A one-dimensional complex A₂B with contact forces

The real line holds two bosons A of mass 5 and charge −1 and one particle B of mass 2 and charge 1. H = Σpᵢ²/2mᵢ + Σgᵢⱼδ(xᵢ − xⱼ) over three pairs (ħ = 1), with the charges' products g(AA) = 1 and g(AB) = −1. Is A₂B stable, and where is the bottom E of its spectrum?

Decimal bounds, including those on the margin of stability, are rounded outwards (lower ones down, upper ones up). Percentages come from the printed bounds.

A pair of reduced mass μ has the cusp exp(−κ|x|), with κ = −μg: κ(AA) = −1 × 5/2 = −5/2 and κ(AB) = 1 × 10/7 = 10/7. So AB is bound at −½ × 10/7 × 1 = −5/7.

Hall–Post: the internal kinetic energy is the sum of the pairs' relative ones with weights (mᵢ + mⱼ)/12, and each weight divides that pair's energy. Dropping the AA repulsion leaves E ≥ −2 × (5/7)/(7/12) = −120/49 ≥ −2.4490.

Barta: E is at least the least Hψ/ψ of any positive ψ. The product ψ of the three cusps cancels every δ, and decays in each gap at the rate a = Σκ of the pairs spanning it. With vᵢ = −∂ᵢ ln ψ/mᵢ, the two orderings up to reflection have
ordering | a | v | Hψ/ψ = −Σ½mv²
AAB | −15/14, 20/7 | 3/14, −11/14, 10/7 | −45/392 − 605/392 − 100/49 = −725/196
ABA | −15/14, −15/14 | 3/14, 0, −3/14 | −45/392 − 45/392 = −45/196
The least value, in AAB, proves E ≥ −725/196 ≥ −3.6990. The rate between A and AB is −15/14, so ψ is not normalizable and is no trial state.

The v need not be a gradient. Squaring ∂ᵢ + mᵢvᵢ proves E ≥ −max Σ½mv² whenever the separation speeds of two neighbours, before and after their exchange, add up to at least −2g: −2 for AA and 2 for AB. The optimum rounds to this, with v reversed and negated in mirror images.
ordering | v | Σ½mv²
AAB | 0, −0.41, 1.04 | 1.50185
ABA | −0.55, 0, 0.55 | 1.5125
In AAB, for instance, AA has 2 × (−0.41) = −0.82 and AB has 1.45 + 0.55 = 2 with ABA. Hence E ≥ −1.5125.

For an upper bound, let the rate in a gap depend freely on the two groups that it separates: a = 0.93 for A–AB and 2.3 for B–A₂.
ordering | probability | v | Σ½mv² | contacts Σga
AAB | 0.4471 | −0.186, −0.274, 1.15 | 1.597 | 0.93 − 2.3 = −1.37
ABA | 0.5529 | −0.186, 0, 0.186 | 0.1730 | −0.93 − 0.93 = −1.86
The unrounded entries give E ≤ −0.8313, and sums of 3, 8 and 24 such functions, with identical particles told apart and then symmetrized, give −0.9704, −0.9959 and −1.0023 (0.79 s).

Against E ≤ −1.0023, relative gaps are 144% for Hall–Post, 269% for Barta and 50% for the unrounded v, whose bound is −1.5048 (7 ms). Dropping the AA repulsion lowers that to −1.681. Uncertified, the optimum's multipliers (and the trial state) give probability 0.726 (0.531) to AAB and 0.274 (0.469) to ABA, while ⟨δ⟩ is under 0.01 (0.25) for AA and 1.50 (1.13) for AB.

Thresholds are −5/7 for A + AB and 0 for B + A₂. So A₂B is stable, by at least 0.2880 and at most 0.7906, against A + AB.